N-representability conditions beyond T1 and T2: two N–H σ bonds and one lone pair of hydroxylamine with its N–H3 and N–H4 bonds stretched to 2.05 Å

Hydroxylamine (H₃NO, SMILES NO), with its N–H3 and N–H4 bonds stretched from 1.02 to 2.05 Å. We keep 6 electrons in 5 localized RHF/cc-pVDZ orbitals, and freeze the other 12. Filled in the mean field: 1 = σ(N–H3), 2 = σ(N–H4), 3 = s(N). Empty: 4 = σ*(N–H3), 5 = σ*(N–H4).

H = Σ h_pq E_pq + ½ Σ (pq|rs)(E_pq E_rs − δ_qr E_ps), where E_pq = a_p†a_q + b_p†b_q, and a and b annihilate up and down electrons. Our bounds are for this finite model, defined by these rounded integrals, with h_pq = h_qp, (pq|rs) = (qp|rs) = (rs|pq) and all others zero. Repulsion integrals under 15 were replaced by their mean field. All energies are in millihartree.
h11 = −2365, h22 = −2365, h33 = −3265, h44 = −2202, h55 = −2202, h12 = −192, h13 = −125, h14 = −585, h15 = −18, h23 = −125, h24 = −18, h25 = −585, h34 = −47, h35 = −47, h45 = 61
(11|11) = 469, (11|22) = 330, (11|33) = 440, (11|44) = 469, (11|55) = 326, (22|22) = 469, (22|33) = 440, (22|44) = 326, (22|55) = 469, (33|33) = 780, (33|44) = 454, (33|55) = 454, (44|44) = 497, (44|55) = 328, (55|55) = 497
(12|12) = 22, (13|13) = 48, (14|14) = 182, (15|15) = 16, (23|23) = 48, (24|24) = 16, (25|25) = 182, (34|34) = 55, (35|35) = 55, (45|45) = 21
(11|12) = 29, (11|13) = 34, (11|14) = 32, (11|24) = 27, (11|25) = 110, (11|34) = 33, (22|12) = 29, (22|14) = 110, (22|15) = 27, (22|23) = 34, (22|25) = 32, (22|35) = 33, (33|12) = 45, (33|13) = −20, (33|14) = 191, (33|23) = −20, (33|25) = 191, (33|34) = −19, (33|35) = −19, (33|45) = −62, (44|12) = 20, (44|13) = 22, (44|15) = −21, (44|24) = 24, (44|25) = 115, (44|34) = 25, (44|45) = −17, (55|12) = 20, (55|14) = 115, (55|15) = 24, (55|23) = 22, (55|24) = −21, (55|35) = 25, (55|45) = −17
(12|14) = 35, (12|25) = 35, (13|34) = 49, (14|25) = 65, (14|45) = −34, (23|35) = 49, (25|45) = −34, (34|35) = −20

We want a narrow window on the energy E of the lowest singlet. What should we reach for if even the three-index conditions T1 and T2 aren't enough? The variational 2-RDM (two-electron reduced density matrix) lower bound, or bootstrap, is a semidefinite program. Its unknowns are the one- and two-body moments (expectation values), and it minimizes ⟨H⟩ under conditions that the true state meets. The moments that it finds, the minimizer, need not be those of any state. They can be taken real, and averaged over spin rotations. We start with the sum rules ⟨N⟩ = 6, ⟨E_pq N⟩ = 6⟨E_pq⟩ and ⟨S²⟩ = 0, and with ⟨O†O⟩ ≥ 0 for every O that removes two electrons (the P condition), adds two (Q) or moves one (G). Once we have added the three-index conditions, we set a target for the gap. At each step we try several further conditions, and keep the cheapest that meets the target, or else the cheapest that gains at least half as much as the best.

For orbital 1, say, α1 = a1†a1, β1 = b1†b1, α1′ = 1 − α1, n1 = E11, m1 = 2 − n1, S1 is its spin, and d1 projects on double occupation. A configuration lists the number of electrons in each orbital. The upper bound comes from a trial state, here the lowest singlet eigenvector, at −9847.392. Its main configurations, with their weights rounded down, are 22200 60.2%, 02220 12.2%, 20202 12.2%, 00222 2.3%, 21210 2.2%, 12201 2.2%. Numbers are computed in floating point unless they are called proved. Proved bounds are rounded outwards. Unproved energies and gains can be off by 1 in their last digit, as we round them so that they add up. Working uses the printed numbers, an expectation value given without working uses the unrounded moments, and a 0 may be a small number rounded.

P, Q and G give −9857.494, which leaves a gap of 10.102. We show a few of the moments, rounded, in units of 10⁻⁴. We mostly pick ones that differ a lot from the trial state's, or that a test below depends on.
moment | meaning | trial state | minimizer
m1m2 | holes in σ(N–H3) times holes in σ(N–H4) | 1345 | 2267
m1n5 | holes in σ(N–H3) times electrons in σ*(N–H4) | 1719 | 2966
m2n4 | holes in σ(N–H4) times electrons in σ*(N–H3) | 1719 | 2966
n4n5 | electrons in σ*(N–H3) times electrons in σ*(N–H4) | 1514 | 2555
S4·S5 | spin correlation of σ*(N–H3) and σ*(N–H4) | −179 | −43
E41 | an electron from σ(N–H3) to σ*(N–H3) | −83 | −89
E41E52 | electrons from σ(N–H3) to σ*(N–H3) and from σ(N–H4) to σ*(N–H4) | −1034 | −1939
Against the trial state, the minimizer changes the terms of H that move no electrons by +24.29. Among the others, it saves most on moving two electrons from σ(N–H3) and σ(N–H4) to σ*(N–H3) and σ*(N–H4) (−11.76), then an electron from σ(N–H3) to σ*(N–H3) (−7.97), then an electron from σ(N–H4) to σ*(N–H4) (−7.97).
With K = n4 + n5 electrons excited, ⟨K(K − 1)⟩/⟨K⟩ would be 1 for double excitations alone. It is 1.22 in the trial state and 1.45 in the minimizer, whose excitations come in larger bunches.

Erdahl's T1 condition is ⟨O†O + OO†⟩ ≥ 0 for any sum O of products of three annihilators. The three-body terms cancel. T2 is like T1, but for products of a creator followed by two annihilators. The negative eigenvalues of the whole T1 matrix, over spin orbitals, add up to −3920 in those units, with most weight on products of the orbitals 124 (16%), 125 (16%), 145 (10%) and 245 (10%). Those of T2 add up to −22940, led by 1†14 (4%), 2†25 (4%), 4†25 (4%) and 5†14 (4%).

To find the numbered tests, we scan thousands of simple inequalities at the minimizer, and pick a few that it breaks, favouring short ones with a large estimated gain.

(1) This tests the amplitude for moving two electrons from σ(N–H4) and σ*(N–H3) to σ(N–H3) and σ*(N–H4) with the T1 operators u = a2a4b5, v = a1a2b5 and w = a1a5b5, writing (u,v) for ⟨u†v + vu†⟩.
(u,u) = ⟨α2α4β5 + α2′α4′β5′⟩ = ⟨α2′ − α2′α4 − α2′β5 + α4β5⟩ = 1962 − 824 − 1650 + 653 = 141
(v,v) = ⟨α1α2β5 + α1′α2′β5′⟩ = ⟨β5 + α1′α2′ − α1′β5 − α2′β5⟩ = 2114 + 552 − 659 − 1650 = 357
(w,w) = ⟨α1α5β5 + α1′α5′β5′⟩ = ⟨α1′ − α1′α5 − α1′β5 + α5β5⟩ = 1962 − 824 − 659 + 1787 = 2266
(u,v) = ⟨a4†a1α2′ − a4†a1β5⟩ = −59 − (−84) = 25
(u,w) = ⟨a1†a5†a4a2⟩ = −590
(v,w) = ⟨−a5†a2α1′ + a5†a2β5⟩ = −(−59) + 358 = 417
For O = 3u − v + w, (O,O) = 9(141) + 357 + 2266 − 6(25) + 6(−590) − 2(417) = −632, which is impossible. The trial state gives 1055.

T2′ extends T2 by letting each of its two squares add its own single annihilators, on any of the same orbitals, to O.
Adding all of T1, which costs 875, leaves 3.309. Adding all of T2′ as well, which costs 10455, leaves 0.313.

Step 1. Together they give −9847.705, which leaves a gap of 0.313. We set a target of 0.03.
moment | meaning | trial state | minimizer
n4n5 | electrons in σ*(N–H3) times electrons in σ*(N–H4) | 1514 | 1464
S1·S2 | spin correlation of σ(N–H3) and σ(N–H4) | −150 | −165
S4·S5 | spin correlation of σ*(N–H3) and σ*(N–H4) | −179 | −195
E51 | an electron from σ(N–H3) to σ*(N–H4) | −1326 | −1323
E41E52 | electrons from σ(N–H3) to σ*(N–H3) and from σ(N–H4) to σ*(N–H4) | −1034 | −1113
Against the trial state, the minimizer changes the terms of H that move no electrons by −0.31. Among the others, it saves most on moving two electrons from σ(N–H3) and σ(N–H4) to σ*(N–H3) and σ*(N–H4) (−1.03).

We can ask that a few orbitals have a positive reduced density matrix, with only the electron numbers and spins that the other orbitals can complete. Its higher moments are new unknowns, shared with any other condition on those orbitals.
A condition's cost is its number of Lagrange multipliers: one for an equation or inequality, and r(r + 1)/2 for each spin block with r rows, which makes 1000 for P, Q and G. Its least eigenvalue is that of its matrix at the current minimizer, in the moments' units, with a row for each distinct product of operators. Its gain is the rise in the bound when we add it and solve again. A density matrix has a row for each allowed state. Higher moments are chosen to make the least eigenvalue as large as possible, even where kept conditions share them.
To search for good orbitals for a type and size of condition, we find its least eigenvalue on up to 20 sets, and try those where it is lowest.
condition | cost | least eigenvalue | gain
density matrix of {1,2,3} | 91 | 0.05 | 0.000
density matrix of {1,2,4,5} | 475 | −0.80 | 0.272
density matrix of {1,3,4,5} | 475 | −0.27 | 0.112
density matrix of {2,3,4,5} | 475 | −0.27 | 0.112
density matrices of all triples | 910 | 0.03 | 0.000
We keep the density matrix of {1,2,4,5}, and the gap falls to 0.041.

Step 2. The unit is now 10⁻⁵.
moment | meaning | trial state | minimizer
d4 | σ*(N–H3) doubly occupied | 16642 | 16623
S1·S2 | spin correlation of σ(N–H3) and σ(N–H4) | −1496 | −1503
S4·S5 | spin correlation of σ*(N–H3) and σ*(N–H4) | −1791 | −1815
E41 | an electron from σ(N–H3) to σ*(N–H3) | −826 | −820
E51E42 | electrons from σ(N–H3) to σ*(N–H4) and from σ(N–H4) to σ*(N–H3) | −17257 | −17154

The Brillouin conditions are ⟨[H, E_pq]⟩ = 0, which holds in any eigenstate.
condition | cost | least eigenvalue | gain
Brillouin conditions | 10 | – | 0.000
density matrix of {1,2,3} | 91 | 0.84 | 0.000
density matrix of {1,2,3,5} | 475 | −0.46 | 0.035
density matrix of {1,3,4,5} | 475 | −0.66 | 0.039
density matrix of {2,3,4,5} | 475 | −0.66 | 0.039
We keep the density matrix of {2,3,4,5}, and the gap falls to 0.002.

These two additions cost 950, and meet the target. Leaving out each addition in turn would lose 0.199 and 0.039. With our additions but without T2′, the gap would be 0.249.

For the conditions that we kept, the Lagrange multipliers write H as a constant plus terms with nonnegative expectation values (a sum-of-squares certificate, too long to print). Rounding them and the trial state, checking in exact arithmetic and rounding the result outwards proves −9847.395 ≤ E ≤ −9847.391.
Evaluating the certificate in the trial state shows where the remaining gap is, rounded so as to add up: 0.002 in all of T2′. The other conditions have under 0.001 each.